29 + 5 unequal charges on the sphere S³ with the Coulomb repulsion 1/r

34 classical particles lie on the unit sphere in ℝ⁴: 29 of kind A with charge q = 1 and 5 of kind B with charge q = 4. A pair at chord distance r has the energy qq′ times 1/r. Enclose the lowest total energy E₀.

Bounds are rounded outwards (lower ones down, upper ones up). Unless stated otherwise, gaps come from the printed bounds, and shares of the gap are rounded so that they add up.

With t = x·y = 1 − r²/2, two unit charges have f(t) = 1/(2 − 2t)^(1/2). The zonal polynomials of S³ are P₁ = t, P₂ = (4t² − 1)/3, P₃ = 2t³ − t, P₄ = (16t⁴ − 12t² + 1)/5, … By the addition theorem, Σ_ij z_i z_j P_k(t_ij) ≥ 0 for any weights z.

First take z = q. Then any h = Σ c_k P_k ≤ f with c₁, c₂, … ≥ 0 gives E₀ ≥ [2401c₀ − 109h(1)]/2, as Σq = 49 and Σq² = 109. That is the Delsarte–Yudin problem for M = 2401/109 ≈ 22.028 equal particles. If their low multipoles vanished, a particle's partners would have Σ t^j = M⟨t^j⟩ − 1, with the uniform average ⟨t^j⟩, that is −1, 4.5069, −1, 1.7534, −1, 0.7209, … The best h of degree m touches f at the nodes t of their Gauss or Radau rule, with weights w, and proves 54.5 Σ w f. The table uses the unrounded t and w.
m | t (w) | f(t) | lower bound
1 | −0.048 (21.03) | 0.6909 | 791.7
2 | −1 (3.98), 0.175 (17.04) | 0.5000, 0.7785 | 831.7
3 | −0.550 (9.59), 0.374 (11.44) | 0.5679, 0.8939 | 853.9
4 | −1 (1.19), −0.385 (10.27), 0.433 (9.57) | 0.5000, 0.6009, 0.9391 | 858.41
5 | −0.871 (2.24), −0.321 (9.66), 0.445 (9.12) | 0.5169, 0.6152, 0.9492 | 859.00

A single h touches f at the same t for all pairs, whatever their charges. Instead give pairs of the kinds a and b their own h_ab = c_ab + Σ G_k[a, b] P_k ≤ f. If the matrices G_k are positive semidefinite, each multipole term T_k = ½ Σ_ij q_i q_j G_k[a_i, a_j] P_k(t_ij) is nonnegative, and E is a constant plus Σ_pairs qq′(f − h_ab) + Σ T_k. A certificate of degree 4, checked in interval arithmetic, is
h_AA = 0.80279 + 0.5352 P₁ + 0.3667 P₂ + 0.224 P₃ + 0.0897 P₄
h_AB = 0.79364 + 0.486 P₁ + 0.2898 P₂ + 0.1354 P₃ + 0.0366 P₄
h_BB = 0.77979 + 0.4414 P₁ + 0.2291 P₂ + 0.0825 P₃ + 0.015 P₄
The G_k pass an exact positivity test, with determinants 4.1×10⁻⁵, 2.7×10⁻⁵, 0.00015, 5.9×10⁻⁶. The constant is qq′c_ab for each pair, less ½q² Σ_k G_k[a, a] for each particle:
E₀ ≥ 406 × 0.80279 + 580 × 0.79364 + 160 × 0.77979 − 14.5 × 1.2156 − 40 × 0.768 = 862.66414.

Semidefinite programs give the best certificates. The middle columns are the dual optimum's nearest shell with at least 0.05 partners, as t (partners), and are uncertified.
degree | A around A | A around B | B around B | lower bound | seconds
1 | 0.004 (28) | −0.061 (29) | −0.129 (4) | 792.3 | 0.05
2 | 0.253 (23.24) | 0.153 (22.27) | 0.04 (3.76) | 832.9 | 0.08
4 | 0.584 (11.09) | 0.368 (14.57) | 0.153 (2.63) | 862.75 | 0.1
5 | 0.641 (8.61) | 0.395 (13.67) | 0.135 (2.77) | 865.60 | 0.2
7 | 0.66 (7.23) | 0.441 (12.16) | 0.189 (1.95) | 867.007 | 0.3
12 | 0.662 (6.86) | 0.441 (13.16) | 0.187 (1.43) | 867.023 | 0.4
20 | 0.662 (6.86) | 0.441 (13.16) | 0.188 (1.43) | 867.023 | 0.7

The best of 800 numerical descents has its nearest pairs in these ranges (up to four in a row).
pairs | t (partners) | energy of all such pairs
A around A | 0.73 to −0.99 (28) | 322.468
A around B | 0.52 to 0.35 (11.6), 0.24 to 0.13 (1.2), 0.004 (0.4), −0.06 to −0.23 (6.4) | 437.643
B around B | 0.18 to 0.09 (2), −0.33 (0.8), −0.5 (0.8), −0.9 (0.4) | 107.364
So 867.023 ≤ E₀ ≤ 867.475. Relative to the correlation energy (the 105.3 saved over random positions), the gap is 8.0% with a single h of degree 5, and with matrices 71% at degree 1, 33% at 2, 4.5% at 4, 1.8% at 5, 0.44% at 7, 0.43% at 12 and 0.43% at 20.

From unrounded values, the last gap comes from f − h on AA pairs (32%), f − h on AB pairs (25%), T₇ (16%), T₆ (6%) and other terms, each no larger (21% in all). In the degree-20 certificate, the top eigenvectors of G₁, G₂, …, times the charges, weight a B 3.5, 2.86, 2.02, 1.04, −0.03, −1.14, −2.11 times as much as an A, against the charge ratio 4.